Which rows of the Q and G conditions a lower bound can do without

Example 1: carbon disulfide, in 6-31G*

Carbon disulfide (CS₂, SMILES S=C=S, with its heavy atoms numbered from the left). Its nuclei are fixed at these points, in Å:
S1 0 0 1.55
C 0 0 0
S3 0 0 −1.55
We keep 16 electrons in 39 localized RHF/6-31G* orbitals, and freeze 22 core electrons. Filled in Hartree–Fock: 1 = s(S1), 2 = σ(S1–C), 3 = πx(S1–C), 4 = πy(S1–C), 5 = σ(C–S3), 6 = πx(C–S3), 7 = πy(C–S3), 8 = s(S3). Empty: 9 = σ*(S1–C), 10 = πx*(S1–C–S3), 11 = πy*(S1–C–S3), 12 = σ*(C–S3). Outer (empty, and beyond the valence shells): 13–21 = s, px, py, pz, dxy, dyz, dz², dxz, dx²−y² on S1; 22–30 = s, px, py, pz, dxy, dyz, dz², dxz, dx²−y² on C; 31–39 = s, px, py, pz, dxy, dyz, dz², dxz, dx²−y² on S3.

H is the Hamiltonian in these orbitals, defined by its integrals rounded to doubles, and E₀ is its lowest singlet energy, in this finite basis and not the continuum. Energies are in millihartree, measured from the Hartree–Fock energy, rounded to −832.88150 hartree. Hartree–Fock means the solution that our iterations reach, which need not be the lowest. Bounds are proved, rounding errors included, and other numbers are only computed. The bounds are rounded outwards, and the windows between them come from the printed numbers, as do percentages. A solve can stop short of its optimum, usually by under 0.1 millihartree, so two solves of the same program can differ slightly.

A lower bound L comes from a semidefinite program that writes H − L as a sum of squares, plus terms that vanish at this electron number and spin. The P, Q and G conditions supply the squares O†O in which O is a sum of terms a_p a_q (P), of terms a†_p a†_q (Q), or of terms a†_p a_q and a constant (G). The dual program minimizes the energy over one- and two-electron density matrices that give the vanishing terms a zero mean and no allowed square a negative one. No real state need have these relaxed density matrices. A square's mean is a quadratic form in its coefficients, so each condition says that this form's matrix has no negative eigenvalue. To write it, we normal-order the terms with respect to Hartree–Fock, and count distinct products of spin-orbital operators as orthonormal.

An upper bound comes from a trial state, for which we try two or more choices of orbitals and starting point, suggested by a rough solve of a larger program that also has squares of cubic operators, and keep the most promising. Apart from the bound, we compute the state's second-order perturbation correction, from a random sample of its terms if there are too many to sum.

A selected-CI trial state of about 1 million determinants in localized orbitals gives E₀ ≤ −397.5, and second-order perturbation theory would lower its energy by 14.4. P, Q and G give E₀ ≥ −562.2, so the window between the bounds is 164.7 wide.

Each of P, Q and G splits into blocks by the spin of O, with a row for each of its orthonormal two-operator terms. The table describes an optimal certificate. A block's weight is the sum of its squared coefficients, its rank counts the orthogonal squares that weigh over 1 millihartree, and its slack is the mean of its squares in the trial state. A spin multiplet of squares counts once in the rank, and in full in the weight.
block | rows | rank | weight | slack
singlet P | 780 | 481 | 34000 | 27.4
triplet P | 741 | 357 | 68000 | 19.6
singlet Q | 780 | 22 | 1400 | 8.2
triplet Q | 741 | 2 | 81 | 0.5
singlet G | 1521 | 227 | 51000 | 81.8
triplet G | 1521 | 136 | 21000 | 27.0

We now remove rows from Q and G, to make the program smaller. We sort the orbitals into classes: d = 17–21, 26–30, 35–39 (outer d or f); f = 1–8 (filled); e = 9–12 (empty valence); o = 13–16, 22–25, 31–34 (other outer). The rows d†o of G are the terms a†_p a_q with p in d and q in o, the rows d†o† of Q are the terms a†_p a†_q, and ∗ is any orbital. Each round tries several removals, solves each roughly to find its loss, and keeps the one that loses least per row. We then solve that one accurately, so its bound can differ a little from what the loss suggests. Before solving, we find the rows' weight in the present certificate, and their deletion cost: the mean that the squares would have at the relaxed density matrices, where they now vanish, if we just deleted those terms.

A round's candidates are all such sets of rows, each within one block, that hold over 3.5% of the rows left in Q and G, counting as one any that would remove the same pairs of orbitals from the same block. With P, Q and G alone, we pass over any candidate that has 30% or more of the weight that Q and G began with. If we have more than eight to choose from, we try the four with the lowest value of (deletion cost + 0.01 × weight + 0.3)/rows^1.5, and four others at random. We leave out of the tables any whose solve doesn't converge. We stop after 11 rounds, or sooner if our losses reach half the window of P, Q and G, or if a round has fewer than four removals to compare.

Round 1, with 4563 rows of Q and G. We try 8 of the 30 candidates.
removal | rows | weight | deletion cost
(a) d†o† from triplet Q | 180 | 0.0 | 0.00
(b) d†∗† from triplet Q | 465 | 1.2 | 0.06
(c) f†∗† from triplet Q | 276 | 81 | 0.19
(d) o†∗† from triplet Q | 390 | 1.5 | 0.06
(e) ∗†∗† from triplet Q | 741 | 81 | 0.00
(f) d†o from singlet G | 180 | 930 | 2.8
(g) f†∗ from triplet G | 312 | 15000 | 55.8
(h) ∗†d from triplet G | 585 | 13000 | 33.3
Losses (here and below, from the unrounded bounds), smallest first: (a) 0.01, (d) 0.06, (b) 0.07, (e) 0.36, (c) 0.37, (f) 6.2, (h) 53.6, (g) 71.7.
We remove (a), which leaves E₀ ≥ −562.2, a window of 164.7.

Round 2, with 4383 rows of Q and G. We try 8 of the 33 candidates.
removal | rows | weight | deletion cost
(a) d†∗† from triplet Q | 285 | 1.2 | 0.06
(b) f†∗† from triplet Q | 276 | 80 | 0.19
(c) o†∗† from triplet Q | 210 | 1.5 | 0.06
(d) ∗†∗† from triplet Q | 561 | 81 | 0.00
(e) d†∗ from singlet G | 585 | 9000 | 160
(f) o†∗ from singlet G | 468 | 3000 | 76.5
(g) o†d from triplet G | 180 | 450 | 1.8
(h) ∗†o from triplet G | 468 | 5200 | 10.7
Losses, smallest first: (c) 0.05, (a) 0.06, (b) 0.35, (d) 0.35, (g) 1.3, (h) 21.2, (f) 1360, (e) 3880.
We remove (a), which leaves E₀ ≥ −562.3, a window of 164.8.

Round 3, with 4098 rows of Q and G. We try 8 of the 35 candidates.
removal | rows | weight | deletion cost
(a) d†o† from singlet Q | 180 | 1.7 | 1.7
(b) ∗†∗† from singlet Q | 780 | 1400 | 0.00
(c) f†∗† from triplet Q | 156 | 69 | 0.15
(d) o†∗† from triplet Q | 210 | 1.1 | 0.04
(e) ∗†∗† from triplet Q | 276 | 70 | 0.00
(f) d†d from singlet G | 225 | 7700 | 29.6
(g) d†o from singlet G | 180 | 930 | 2.8
(h) d†∗ from triplet G | 585 | 2100 | 19.5
Losses, smallest first: (d) 0.04, (c) 0.29, (e) 0.29, (a) 1.6, (g) 6.2, (b) 9.7, (h) 29.4, (f) 3570.
We remove (d), which leaves E₀ ≥ −562.3, a window of 164.8.

Round 4, with 3888 rows of Q and G. We try 8 of the 32 candidates.
removal | rows | weight | deletion cost
(a) d†o† from singlet Q | 180 | 1.7 | 1.7
(b) d†∗† from singlet Q | 480 | 31 | 13.9
(c) e†∗† from singlet Q | 150 | 91 | 19.9
(d) o†∗† from singlet Q | 402 | 11 | 5.0
(e) ∗†∗† from singlet Q | 780 | 1400 | 0.00
(f) d†∗ from singlet G | 585 | 9000 | 160
(g) o†∗ from triplet G | 468 | 1400 | 10.8
(h) ∗†d from triplet G | 585 | 13000 | 33.4
Losses, smallest first: (a) 1.6, (d) 3.8, (b) 5.4, (c) 9.1, (e) 9.7, (g) 16.5, (h) 53.9, (f) 3880.
We remove (a), which leaves E₀ ≥ −563.9, a window of 166.4.

Round 5, with 3708 rows of Q and G. We try 8 of the 31 candidates.
removal | rows | weight | deletion cost
(a) d†∗† from singlet Q | 300 | 22 | 8.7
(b) e†∗† from singlet Q | 150 | 85 | 16.2
(c) o†∗† from singlet Q | 222 | 7.8 | 2.4
(d) ∗†∗† from singlet Q | 600 | 990 | 0.00
(e) d†d from triplet G | 225 | 1700 | 4.0
(f) d†o from triplet G | 180 | 320 | 0.88
(g) o†o from triplet G | 144 | 930 | 1.9
(h) ∗†d from triplet G | 585 | 14000 | 35.3
Losses, smallest first: (f) 0.87, (c) 2.2, (g) 2.2, (a) 3.8, (e) 6.5, (b) 7.6, (d) 8.1, (h) 59.0.
We remove (f), which leaves E₀ ≥ −564.8, a window of 167.3.

Round 6, with 3528 rows of Q and G. We try 8 of the 30 candidates.
removal | rows | weight | deletion cost
(a) d†∗† from singlet Q | 300 | 22 | 8.5
(b) o†∗† from singlet Q | 222 | 7.8 | 2.4
(c) ∗†∗† from singlet Q | 600 | 970 | 0.00
(d) d†o from singlet G | 180 | 970 | 3.0
(e) f†∗ from triplet G | 312 | 16000 | 61.0
(f) o†d from triplet G | 180 | 390 | 1.5
(g) o†∗ from triplet G | 468 | 1300 | 11.9
(h) ∗†f from triplet G | 312 | 1200 | 62.5
Losses, smallest first: (f) 1.3, (b) 2.2, (a) 3.8, (d) 6.6, (c) 8.0, (g) 18.7, (h) 67.4, (e) 75.0.
We remove (f), which leaves E₀ ≥ −566.0, a window of 168.5.

Round 7, with 3348 rows of Q and G. We try 8 of the 35 candidates.
removal | rows | weight | deletion cost
(a) d†f† from singlet Q | 120 | 13 | 0.62
(b) d†∗† from singlet Q | 300 | 22 | 8.4
(c) e†∗† from singlet Q | 150 | 86 | 15.9
(d) o†∗† from singlet Q | 222 | 7.8 | 2.4
(e) ∗†∗† from singlet Q | 600 | 960 | 0.00
(f) d†o from singlet G | 180 | 940 | 2.8
(g) ∗†f from singlet G | 312 | 3900 | 469
(h) ∗†∗ from triplet G | 1161 | 21000 | 0.00
Losses, smallest first: (a) 0.72, (d) 2.2, (b) 3.7, (f) 6.6, (c) 7.4, (e) 7.9, (h) 87.7, (g) 5310.
We remove (a), which leaves E₀ ≥ −566.8, a window of 169.3.

Round 8, with 3228 rows of Q and G. We try 8 of the 34 candidates.
removal | rows | weight | deletion cost
(a) d†d† from singlet Q | 120 | 3.8 | 3.8
(b) d†∗† from singlet Q | 180 | 6.8 | 6.6
(c) o†∗† from singlet Q | 222 | 6.1 | 2.1
(d) ∗†∗† from singlet Q | 480 | 800 | 0.00
(e) d†f from singlet G | 120 | 130 | 122
(f) e†∗ from singlet G | 156 | 6100 | 245
(g) d†d from triplet G | 225 | 1600 | 3.5
(h) o†∗ from triplet G | 288 | 690 | 11.8
Losses, smallest first: (c) 1.8, (a) 2.3, (b) 3.0, (g) 6.6, (d) 7.2, (h) 17.8, (e) 329, (f) 2170.
We remove (c), which leaves E₀ ≥ −568.6, a window of 171.1.

Round 9, with 3006 rows of Q and G. We try 8 of the 31 candidates.
removal | rows | weight | deletion cost
(a) d†d† from singlet Q | 120 | 2.2 | 2.2
(b) d†∗† from singlet Q | 180 | 3.5 | 3.4
(c) ∗†∗† from singlet Q | 258 | 420 | 0.00
(d) o†d from singlet G | 180 | 1100 | 5.6
(e) o†∗ from singlet G | 468 | 3100 | 79.7
(f) d†d from triplet G | 225 | 1600 | 3.5
(g) o†∗ from triplet G | 288 | 720 | 12.5
(h) ∗†e from triplet G | 156 | 1400 | 22.5
Losses, smallest first: (a) 1.4, (b) 1.9, (c) 5.4, (f) 6.7, (d) 11.7, (g) 19.0, (h) 26.9, (e) 1600.
We remove (b), which leaves E₀ ≥ −570.5, a window of 173.0.

Round 10, with 2826 rows of Q and G. We try 8 of the 28 candidates.
removal | rows | weight | deletion cost
(a) d†d from triplet G | 225 | 1700 | 3.6
(b) d†∗ from triplet G | 405 | 1700 | 23.2
(c) f†d from triplet G | 120 | 11000 | 29.2
(d) e†∗ from triplet G | 156 | 1900 | 38.0
(e) o†o from triplet G | 144 | 660 | 1.3
(f) o†∗ from triplet G | 288 | 700 | 12.4
(g) ∗†d from triplet G | 405 | 14000 | 35.5
(h) ∗†∗ from triplet G | 1161 | 22000 | 0.00
Losses, smallest first: (e) 2.5, (a) 7.4, (f) 18.9, (c) 36.0, (b) 40.0, (d) 49.7, (g) 73.4, (h) 104.
We remove (e), which leaves E₀ ≥ −573.0, a window of 175.5.

Round 11, with 2682 rows of Q and G. We try 8 of the 31 candidates.
removal | rows | weight | deletion cost
(a) d†o from singlet G | 180 | 790 | 2.7
(b) o†d from singlet G | 180 | 970 | 4.9
(c) o†o from singlet G | 144 | 1700 | 12.3
(d) d†d from triplet G | 225 | 1700 | 3.5
(e) d†∗ from triplet G | 405 | 1800 | 23.9
(f) f†∗ from triplet G | 312 | 18000 | 71.3
(g) e†∗ from triplet G | 156 | 1900 | 38.4
(h) ∗†f from triplet G | 312 | 1000 | 73.3
Losses, smallest first: (a) 6.5, (d) 7.1, (b) 11.1, (e) 40.3, (g) 50.8, (h) 80.9, (f) 90.6, (c) 1260.
We remove (d), which leaves E₀ ≥ −580.1, a window of 182.6.

In all, removing 46% of the rows of Q and G has taken the window from 164.7 to 182.6.

Example 2: carbonyl sulfide, in def2-SVP

The definitions and methods carry over from above, with every symbol now referring to this example.

Carbonyl sulfide (COS, SMILES O=C=S). Its nuclei are fixed at these points, in Å:
O 0 0 1.667
C 0 0 0.513
S 0 0 −1.026
We keep 16 electrons in 39 localized RHF/def2-SVP orbitals, and freeze 14 core electrons. Filled in Hartree–Fock: 1 = sp(O), 2 = σ(O–C), 3 = πx(O–C), 4 = πy(O–C), 5 = σ(C–S), 6 = πx(C–S), 7 = πy(C–S), 8 = s(S). Empty: 9 = σ*(O–C), 10 = πx*(O–C–S), 11 = πy*(O–C–S), 12 = σ*(C–S). Outer (empty, and beyond the valence shells): 13–21 = s, px, py, pz, dxy, dyz, dz², dxz, dx²−y² on O; 22–30 = s, px, py, pz, dxy, dyz, dz², dxz, dx²−y² on C; 31–39 = s, px, py, pz, dxy, dyz, dz², dxz, dx²−y² on S.

Energies are in millihartree, measured from the Hartree–Fock energy, rounded to −510.06159 hartree.

A selected-CI trial state of about 1 million determinants in localized orbitals gives E₀ ≤ −446.0, and second-order perturbation theory would lower its energy by 12.3. P, Q and G give E₀ ≥ −602.5, so the window between the bounds is 156.5 wide.

The table describes an optimal certificate.
block | rows | rank | weight | slack
singlet P | 780 | 478 | 45000 | 26.6
triplet P | 741 | 371 | 95000 | 19.6
singlet Q | 780 | 22 | 2000 | 7.6
triplet Q | 741 | 2 | 200 | 1.0
singlet G | 1521 | 234 | 69000 | 75.7
triplet G | 1521 | 140 | 31000 | 26.0

We now remove rows from Q and G, to make the program smaller. We sort the orbitals into classes: n = 1, 8 (filled, on one atom); f = 2–7 (other filled); e = 9–12 (empty valence); o = 13–39 (outer). The rows n†o of G are the terms a†_p a_q with p in n and q in o, the rows n†o† of Q are the terms a†_p a†_q, and ∗ is any orbital.

Round 1, with 4563 rows of Q and G. We try 8 of the 26 candidates.
removal | rows | weight | deletion cost
(a) o†∗† from singlet Q | 702 | 44 | 18.1
(b) f†o† from triplet Q | 162 | 4.6 | 0.15
(c) o†o† from triplet Q | 351 | 0.0 | 0.04
(d) o†∗† from triplet Q | 675 | 7.9 | 0.26
(e) ∗†∗† from triplet Q | 741 | 200 | 0.00
(f) o†∗ from singlet G | 1053 | 16000 | 262
(g) f†∗ from triplet G | 234 | 17000 | 47.9
(h) ∗†o from triplet G | 1053 | 28000 | 43.8
Losses (here and below, from the unrounded bounds), smallest first: (c) 0.05, (b) 0.15, (d) 0.25, (e) 0.69, (a) 7.2, (g) 66.4, (h) 76.1, (f) 4120.
We remove (c), which leaves E₀ ≥ −602.5, a window of 156.5.

Round 2, with 4212 rows of Q and G. We try 8 of the 30 candidates.
removal | rows | weight | deletion cost
(a) f†o† from singlet Q | 162 | 19 | 0.77
(b) f†o† from triplet Q | 162 | 4.6 | 0.15
(c) o†∗† from triplet Q | 324 | 7.8 | 0.22
(d) ∗†∗† from triplet Q | 390 | 200 | 0.00
(e) o†o from singlet G | 729 | 15000 | 46.6
(f) ∗†e from singlet G | 156 | 5400 | 186
(g) f†∗ from triplet G | 234 | 17000 | 47.9
(h) o†∗ from triplet G | 1053 | 5300 | 30.8
Losses, smallest first: (b) 0.14, (c) 0.20, (d) 0.63, (a) 1.0, (h) 47.7, (g) 66.6, (f) 2030, (e) 3390.
We remove (c), which leaves E₀ ≥ −602.7, a window of 156.7.

Round 3, with 3888 rows of Q and G. We try 8 of the 26 candidates.
removal | rows | weight | deletion cost
(a) f†o† from singlet Q | 162 | 19 | 0.78
(b) e†∗† from singlet Q | 150 | 84 | 20.9
(c) o†o† from singlet Q | 378 | 11 | 10.9
(d) o†∗† from singlet Q | 702 | 44 | 18.1
(e) ∗†∗† from singlet Q | 780 | 2000 | 0.00
(f) f†o from singlet G | 162 | 30000 | 142
(g) o†∗ from singlet G | 1053 | 16000 | 262
(h) ∗†f from triplet G | 234 | 1300 | 45.0
Losses, smallest first: (a) 1.0, (c) 6.1, (d) 7.2, (b) 10.1, (e) 10.8, (h) 49.9, (f) 794, (g) 4150.
We remove (a), which leaves E₀ ≥ −603.7, a window of 157.7.

Round 4, with 3726 rows of Q and G. We try 8 of the 24 candidates.
removal | rows | weight | deletion cost
(a) e†∗† from singlet Q | 150 | 71 | 19.1
(b) o†o† from singlet Q | 378 | 9.5 | 9.5
(c) o†∗† from singlet Q | 540 | 22 | 14.9
(d) ∗†∗† from singlet Q | 618 | 1700 | 0.00
(e) e†∗ from singlet G | 156 | 7100 | 259
(f) e†∗ from triplet G | 156 | 3200 | 34.6
(g) o†∗ from triplet G | 1053 | 5400 | 32.0
(h) ∗†e from triplet G | 156 | 1500 | 21.3
Losses, smallest first: (b) 5.3, (c) 6.2, (a) 9.1, (d) 9.8, (h) 23.3, (f) 40.1, (g) 49.8, (e) 2350.
We remove (c), which leaves E₀ ≥ −609.9, a window of 163.9.

Round 5, with 3186 rows of Q and G. We try 8 of the 20 candidates.
removal | rows | weight | deletion cost
(a) f†o from singlet G | 162 | 29000 | 140
(b) e†∗ from singlet G | 156 | 8000 | 265
(c) o†o from singlet G | 729 | 16000 | 50.8
(d) ∗†f from singlet G | 234 | 3900 | 413
(e) o†f from triplet G | 162 | 21 | 20.2
(f) o†o from triplet G | 729 | 5500 | 6.5
(g) o†∗ from triplet G | 1053 | 5700 | 37.0
(h) ∗†o from triplet G | 1053 | 30000 | 48.8
Losses, smallest first: (f) 12.9, (e) 17.0, (g) 62.2, (h) 102, (a) 807, (b) 2430, (c) 3500, (d) 5020.
We remove (f), which leaves E₀ ≥ −622.8, a window of 176.8.

Round 6, with 2457 rows of Q and G. We try 8 of the 23 candidates.
removal | rows | weight | deletion cost
(a) f†o from singlet G | 162 | 30000 | 148
(b) e†o from singlet G | 108 | 6000 | 24.0
(c) o†o from singlet G | 729 | 13000 | 40.5
(d) o†∗ from singlet G | 1053 | 13000 | 267
(e) o†e from triplet G | 108 | 63 | 1.9
(f) o†∗ from triplet G | 324 | 110 | 45.0
(g) ∗†e from triplet G | 156 | 2000 | 25.6
(h) ∗†o from triplet G | 324 | 30000 | 58.5
Losses, smallest first: (e) 2.5, (g) 37.9, (f) 49.3, (h) 88.9, (b) 157, (a) 859, (c) 4090, (d) 5630.
We remove (e), which leaves E₀ ≥ −625.3, a window of 179.3.

Round 7, with 2349 rows of Q and G. We try 8 of the 21 candidates.
removal | rows | weight | deletion cost
(a) o†e from singlet G | 108 | 390 | 15.5
(b) o†o from singlet G | 729 | 13000 | 39.4
(c) o†∗ from singlet G | 1053 | 13000 | 267
(d) f†∗ from triplet G | 234 | 22000 | 61.3
(e) e†o from triplet G | 108 | 1400 | 2.9
(f) o†f from triplet G | 162 | 30 | 28.9
(g) o†∗ from triplet G | 216 | 44 | 42.5
(h) ∗†f from triplet G | 234 | 850 | 63.8
Losses, smallest first: (e) 5.2, (f) 35.3, (g) 46.9, (a) 62.1, (h) 68.9, (d) 90.6, (b) 4110, (c) 5710.
We remove (e), which leaves E₀ ≥ −630.5, a window of 184.5.

Round 8, with 2241 rows of Q and G. We try 8 of the 19 candidates.
removal | rows | weight | deletion cost
(a) e†o from singlet G | 108 | 5300 | 22.0
(b) o†o from singlet G | 729 | 13000 | 39.8
(c) o†∗ from singlet G | 1053 | 14000 | 266
(d) ∗†f from singlet G | 234 | 3900 | 422
(e) o†f from triplet G | 162 | 30 | 28.8
(f) o†∗ from triplet G | 216 | 44 | 42.5
(g) ∗†f from triplet G | 234 | 780 | 61.9
(h) ∗†∗ from triplet G | 576 | 30000 | 0.00
Losses, smallest first: (e) 36.1, (f) 48.0, (g) 67.4, (h) 97.2, (a) 168, (b) 4160, (d) 5190, (c) 5770.
We remove (h), which leaves E₀ ≥ −727.7, a window of 281.7.

In all, removing 64% of the rows of Q and G has taken the window from 156.5 to 281.7.

Example 3: thioketene, in 6-31G

The definitions and methods carry over from above, with every symbol now referring to this example.

Thioketene (C₂H₂S, SMILES C=C=S, with its heavy atoms numbered from the left). Its nuclei are fixed at these points, in Å:
C1 0 0 1.741
C2 0 0 0.448
S 0 0 −1.109
H4 0 −0.917 2.305
H5 0 0.917 2.305
We keep 16 electrons in 28 localized RHF/6-31G orbitals, and freeze 14 core electrons. Filled in Hartree–Fock: 1 = σ(C1–C2), 2 = πx(C1–C2), 3 = σ(C1–H4), 4 = σ(C1–H5), 5 = σ(C2–S), 6 = πy(C2–S), 7 = s(S), 8 = px(S). Empty: 9 = σ*(C1–C2), 10 = πx*(C1–C2), 11 = σ*(C1–H4), 12 = σ*(C1–H5), 13 = σ*(C2–S), 14 = πy*(C2–S). Outer (empty, and beyond the valence shells): 15–18 = s, px, py, pz on C1; 19–22 = s, px, py, pz on C2; 23–26 = s, px, py, pz on S; 27 = s on H4; 28 = s on H5.

Energies are in millihartree, measured from the Hartree–Fock energy, rounded to −474.28850 hartree.

The T2′ condition supplies (C + u)†(C + u) + (C + v)(C + v)†, whose three-body parts cancel. Here C is a sum of cubic terms a†_p a_q a_r, and u and v are sums of single annihilators. We use the doublet part of T2′, in which C has spin ½ and is a sum of terms E_pq a_r, where E_pq = a†_p↑ a_q↑ + a†_p↓ a_q↓.

A selected-CI trial state of about 1 million determinants in localized orbitals gives E₀ ≤ −261.5, and second-order perturbation theory would lower its energy by 2.4. P, Q and G give E₀ ≥ −351.4, so the window between the bounds is 89.9 wide.

We also impose T2′ on the 10976 index triples pqr with at most one outer index, and keep it throughout this search. Then E₀ ≥ −279.0, a window of 17.5.

The table describes an optimal certificate, apart from its T2′ squares. With T2′, the ranks can depend on how many squares our solver starts with, and need not be what the optimum requires.
block | rows | rank | weight | slack
singlet P | 406 | 131 | 9000 | 0.7
triplet P | 378 | 116 | 10000 | 0.3
singlet Q | 406 | 12 | 2200 | 0.9
triplet Q | 378 | 0 | under 1 | 0.0
singlet G | 784 | 83 | 9600 | 5.1
triplet G | 784 | 28 | 600 | 0.0

We now remove rows from Q and G, to make the program smaller. We sort the orbitals into classes: b = 3, 4 (filled bonds to H); B = 11, 12 (empty antibonds to H); f = 1, 2, 5–8 (other filled); e = 9, 10, 13–28 (other empty). The rows b†e of G are the terms a†_p a_q with p in b and q in e, the rows b†e† of Q are the terms a†_p a†_q, and ∗ is any orbital.

Round 1, with 2352 rows of Q and G. We try 8 of the 26 candidates.
removal | rows | weight | deletion cost
(a) ∗†∗† from singlet Q | 406 | 2200 | 0.00
(b) f†e† from triplet Q | 108 | 0.0 | 0.00
(c) e†∗† from triplet Q | 333 | 0.0 | 0.00
(d) ∗†∗† from triplet Q | 378 | 0.0 | 0.00
(e) f†∗ from singlet G | 168 | 4900 | 90.4
(f) ∗†e from singlet G | 504 | 7400 | 102
(g) e†e from triplet G | 324 | 24 | 0.05
(h) e†∗ from triplet G | 504 | 24 | 0.14
Losses (here and below, from the unrounded bounds), smallest first: (d) 0.00, (b) 0.00, (c) 0.00, (g) 0.02, (h) 0.02, (a) 2.3, (e) 27.0, (f) 38.0.
We remove (d), which leaves E₀ ≥ −279.0, a window of 17.5.

Round 2, with 1974 rows of Q and G. We try 8 of the 21 candidates.
removal | rows | weight | deletion cost
(a) f†e† from singlet Q | 108 | 21 | 0.36
(b) f†e from singlet G | 108 | 3900 | 72.2
(c) f†∗ from singlet G | 168 | 4900 | 90.4
(d) e†f from triplet G | 108 | 0.1 | 0.06
(e) e†e from triplet G | 324 | 24 | 0.05
(f) e†∗ from triplet G | 504 | 24 | 0.14
(g) ∗†f from triplet G | 168 | 5.0 | 0.09
(h) ∗†∗ from triplet G | 784 | 600 | 0.00
Losses, smallest first: (d) 0.01, (g) 0.01, (e) 0.02, (f) 0.02, (h) 0.03, (a) 0.47, (b) 19.6, (c) 27.0.
We remove (h), which leaves E₀ ≥ −279.0, a window of 17.5.

Round 3, with 1190 rows of Q and G. We try 8 of the 19 candidates.
removal | rows | weight | deletion cost
(a) B†∗† from singlet Q | 55 | 7.2 | 5.1
(b) f†e† from singlet Q | 108 | 21 | 0.36
(c) e†∗† from singlet Q | 351 | 36 | 14.1
(d) ∗†∗† from singlet Q | 406 | 2200 | 0.00
(e) b†∗ from singlet G | 56 | 1700 | 21.0
(f) ∗†b from singlet G | 56 | 390 | 27.3
(g) ∗†B from singlet G | 56 | 830 | 11.8
(h) ∗†∗ from singlet G | 784 | 9800 | 0.72
Losses, smallest first: (b) 0.48, (a) 1.0, (g) 2.0, (c) 2.5, (d) 2.5, (e) 4.5, (f) 6.6, (h) 46.6.
We remove (b), which leaves E₀ ≥ −279.5, a window of 18.0.

Round 4, with 1082 rows of Q and G. We try 8 of the 18 candidates.
removal | rows | weight | deletion cost
(a) e†e† from singlet Q | 171 | 12 | 11.8
(b) e†∗† from singlet Q | 243 | 14 | 12.4
(c) ∗†∗† from singlet Q | 298 | 2000 | 0.00
(d) B†∗ from singlet G | 56 | 430 | 17.2
(e) e†f from singlet G | 108 | 76 | 76.2
(f) ∗†b from singlet G | 56 | 390 | 27.4
(g) ∗†B from singlet G | 56 | 830 | 11.8
(h) ∗†∗ from singlet G | 784 | 9900 | 0.70
Losses, smallest first: (c) 2.0, (a) 2.0, (b) 2.0, (g) 2.0, (d) 4.9, (f) 6.6, (e) 17.8, (h) 47.2.
We remove (c), which leaves E₀ ≥ −281.5, a window of 20.0.

Round 5, with 784 rows of Q and G. We try 8 of the 17 candidates.
removal | rows | weight | deletion cost
(a) b†∗ from singlet G | 56 | 2100 | 22.5
(b) B†e from singlet G | 36 | 110 | 0.67
(c) B†∗ from singlet G | 56 | 480 | 18.0
(d) f†e from singlet G | 108 | 4700 | 69.7
(e) e†B from singlet G | 36 | 20 | 0.29
(f) e†e from singlet G | 324 | 2600 | 24.8
(g) ∗†b from singlet G | 56 | 470 | 28.4
(h) ∗†∗ from singlet G | 784 | 11000 | 0.72
Losses, smallest first: (e) 0.25, (b) 0.81, (a) 4.5, (c) 4.8, (g) 6.5, (d) 20.2, (f) 43.6, (h) 45.7.
We remove (e), which leaves E₀ ≥ −281.8, a window of 20.3.

Round 6, with 748 rows of Q and G. We try 8 of the 15 candidates.
removal | rows | weight | deletion cost
(a) b†e from singlet G | 36 | 1100 | 2.8
(b) b†∗ from singlet G | 56 | 2000 | 21.7
(c) B†e from singlet G | 36 | 130 | 0.71
(d) B†∗ from singlet G | 56 | 480 | 17.4
(e) e†f from singlet G | 108 | 73 | 72.4
(f) e†e from singlet G | 324 | 2600 | 24.5
(g) e†∗ from singlet G | 468 | 2700 | 105
(h) ∗†∗ from singlet G | 748 | 11000 | 0.72
Losses, smallest first: (c) 0.95, (a) 2.8, (b) 4.4, (d) 4.8, (e) 17.4, (f) 43.5, (g) 43.8, (h) 45.5.
We remove (c), which leaves E₀ ≥ −282.7, a window of 21.2.

Round 7, with 712 rows of Q and G. We try 8 of the 13 candidates.
removal | rows | weight | deletion cost
(a) b†∗ from singlet G | 56 | 1700 | 19.0
(b) f†f from singlet G | 36 | 950 | 21.5
(c) e†b from singlet G | 36 | 6.8 | 6.6
(d) e†e from singlet G | 324 | 2500 | 23.8
(e) e†∗ from singlet G | 468 | 2600 | 103
(f) ∗†b from singlet G | 56 | 370 | 24.8
(g) ∗†e from singlet G | 468 | 7900 | 96.6
(h) ∗†∗ from singlet G | 712 | 10000 | 0.71
Losses, smallest first: (a) 4.0, (c) 4.2, (f) 5.9, (b) 14.8, (d) 42.6, (e) 42.9, (h) 44.5, (g) 44.5.
We remove (h), which leaves E₀ ≥ −327.3, a window of 65.8.

In all, removing 100% of the rows of Q and G has taken the window from 17.5 to 65.8.